Moment hierarchy for the spin-1/2 Heisenberg model on the bilayer triakis triangular lattice, J = (1, 1, 1, 1)

Spins 1/2 sit on the infinite bilayer triakis triangular lattice. Its 2D cell has six sites (A1, A2, B1 to B4), and A1(1,0) is A1 shifted by (1,0) cells. Each cell's 21 bonds form four symmetry classes:
class 1, J₁ = 1: A1–A1(1,0), A1–A1(0,1), A1–A1(1,−1), A2–A2(1,0), A2–A2(0,1), A2–A2(1,−1) (in a layer, making separate nets)
class 2, J₂ = 1: A1–B1, A1–B1(0,−1), A1–B1(1,−1), A1–B3, A1–B3(−1,0), A1–B3(0,−1), A2–B2, A2–B2(0,−1), A2–B2(1,−1), A2–B4, A2–B4(−1,0), A2–B4(0,−1) (in a layer, making separate nets)
class 3, J₃ = 1: A1–A2 (rungs, making dimers)
class 4, J₄ = 1: B1–B2, B3–B4 (rungs, making dimers)
H = Σ J Sᵢ·Sⱼ counts each bond once, with ħ = 1. Bound the ground-state energy per site, e.

Bounds and proved ranges are rounded outwards (lower ends down, upper ends up), and a tiny safety margin can shift even round values. Gaps and percentages come from the printed numbers.

Let c₁, c₂, c₃, c₄ be the means of ⟨S·S⟩ over each class. Then e = c₁ + 2c₂ + (1/6)c₃ + (1/3)c₄. Adding angular momenta shows 3c₂ + c₄ ≥ −3/2 on a four-arm star (B1, A1, B2, A1(0,1), A1(−1,1)) and 6c₁ + 6c₂ + c₃ ≥ −15/4 on a 13-arm star. Multiplying by 1/3 and 1/6 and summing gives e ≥ −1.1250.

Any state bounds e from above. These repeat a unit along the given cell vectors, perhaps with commuting or disjoint gates on top, so that interval arithmetic can evaluate them on the infinite lattice.
optimized unit | repeated by | e ≤
twelve unentangled spins | (1,0) (1,−2) | −0.4166
twelve spins with 42 commuting gates exp(−iθSᶻSᶻ), one a bond, in local axes | (1,0) (1,−2) | −0.5662
one 16-site and one 2-site cluster | (1,1) (1,−2) | −0.5662
one 16-site and one 2-site cluster joined by two 4-site gates | (1,1) (1,−2) | −0.5883

The matrix ⟨P†Q⟩ over any list of operators is positive semidefinite in every state. A ground state averaged over symmetries keeps its energy, so entries can be equated under translations and 24 point operations, and many vanish or coincide by spin symmetries and time reversal. Optimizing over the remaining entries, or moments, is a semidefinite program, whose dual certificate is verified in interval arithmetic. Lists are centred on A1 and B1, with 1 included, and reach is the sum of an operator's sites' distances from the centre, in bonds. For example, with A1, A1(1,0), B1 as sites 0 to 2, the matrix's real part, summed over components, includes
P \ Q | S₀ | S₁ | S₂ | iS₀×S₁ | iS₀×S₂
S₀ | 3/4 | c₁ | c₂ | −c₁ | −c₂
S₁ | c₁ | 3/4 | ⟨S₁·S₂⟩ | c₁ | 0
S₂ | c₂ | ⟨S₁·S₂⟩ | 3/4 | 0 | c₂
iS₀×S₁ | −c₁ | c₁ | 0 | 3/8 − (1/2)c₁ | (1/2)⟨S₁·S₂⟩
iS₀×S₂ | −c₂ | 0 | c₂ | (1/2)⟨S₁·S₂⟩ | 3/8 − (1/2)c₂

rung | operators added (how many at each centre) | moments | e ≥ | relative gap to −0.5883 | uncertified c₁, c₂, c₃, c₄ | seconds
1 | Sᵢ to reach 1 (14+5) | 13 | −1.2501 | 112% | 0.125, −0.500, −0.750, −0.750 | <0.1
2 | Sᵢ to reach 3 (134+89) | 113 | −1.2501 | 112% | 0.124, −0.500, −0.750, −0.750 | 0.2
3 | Sᵢ·Sⱼ on bonds to reach 2 (31+7) | 141 | −0.9041 | 54% | −0.043, −0.293, −0.577, −0.537 | 0.3
4 | Sᵢ×Sⱼ on bonds to reach 2 (31+7) | 189 | −0.6950 | 18% | −0.017, −0.232, −0.332, −0.476 | 0.4
5 | rank-2 SᵢSⱼ on bonds to reach 2 (31+7) | 189 | −0.6950 | 18% | −0.017, −0.232, −0.332, −0.476 | 0.4
6 | products of spins two steps apart to reach 2 (306+81) | 1090 | −0.6815 | 16% | −0.018, −0.218, −0.334, −0.512 | 2
7 | Sᵢ to reach 4 (248+185); Sᵢ·Sⱼ on bonds to reach 4 (157+73); Sᵢ×Sⱼ on bonds to reach 4 (157+73); rank-2 SᵢSⱼ on bonds to reach 4 (157+73) | 3569 | −0.6810 | 16% | −0.016, −0.219, −0.336, −0.511 | 31
Rank 2 is the symmetric traceless part of the tensor product, and pairs two steps apart get all three products. The levels of a seven-arm star require 6c₂ + c₃ ≥ −2.25, but rungs 1, 2 and 3 have −3.750, −3.750 and −2.335. Rung 4 has −1.724.

Starting from rung 6's −0.6815, each group of operators is either dropped or extended by one shell, and the extensions' gains were used to choose rung 7:
operators | e ≥ if dropped | next reach (how many) | moments | e ≥ if extended
Sᵢ | −0.6852 | 4 (248+185) | 1176 | −0.6810
Sᵢ·Sⱼ on bonds | −0.6815 | 3 (97+40) | 1482 | −0.6815
Sᵢ×Sⱼ on bonds | −0.6843 | 3 (97+40) | 1844 | −0.6813
rank-2 SᵢSⱼ on bonds | −0.6815 | 3 (97+40) | 2218 | −0.6815
products of spins two steps apart | −0.6950 | not run | – | –
Dropping products of spins two steps apart costs most, 0.0135 or 14% of that rung's gap. Of the extensions that were run, that of Sᵢ gains most, 0.0005 or 0.54% of that rung's gap. Adding Sᵢ·Sⱼ on bonds gained 0.346 at first, but none of that is lost by dropping them now.

Rung 7 raises the −1.1250 worked out above to −0.6810, with a separate certificate that isn't printed. So −0.6810 ≤ e ≤ −0.5883, which is 0.1717 to 0.2644 below the unentangled state's −0.4166. Minimizing and maximizing a mean under rung 6 and e ≤ −0.5883 bounds it too.
symmetry-averaged mean | rung 7, uncertified | best trial state | proved range
c₁ | −0.016 | 0.069 | −0.183 to 0.205
c₂ | −0.219 | −0.220 | −0.323 to −0.057
c₃ | −0.336 | −0.401 | not run
c₄ | −0.511 | −0.449 | −0.725 to −0.136
S·S on A1–B2 (2 steps) | 0.143 | not run | −0.004 to 0.229
S·S on A1–B1(1,0) (2 steps) | 0.008 | not run | −0.225 to 0.213
S·S on A1–B2(1,0) (3 steps) | 0.004 | not run | ≥ −0.264
S·S on A1–B2(0,1) (3 steps) | 0.002 | not run | not run
S·S on A1–B2(2,0) (4 steps) | 0.001 | not run | not run

At other values of the spin S, rung 6 and a state with commuting gates, its repeating unit and angles chosen afresh for each row, give these bounds, beside the rung's uncertified means, all divided by S²:
S | e/S² ≥ | e/S² ≤ | relative gap | c₁ | c₂ | c₃ | c₄ | S·S on A1–B2
1 | −2.2020 | −1.9501 | 13% | 0.06 | −0.80 | −1.19 | −1.42 | 0.63
3/2 | −2.0280 | −1.8529 | 9.5% | 0.11 | −0.76 | −1.14 | −1.26 | 0.65
2 | −1.9402 | −1.8053 | 7.5% | 0.13 | −0.74 | −1.11 | −1.19 | 0.66
5/2 | −1.8869 | −1.7771 | 6.2% | 0.14 | −0.73 | −1.09 | −1.15 | 0.66
3 | −1.8511 | −1.7584 | 5.3% | 0.15 | −0.72 | −1.08 | −1.12 | 0.66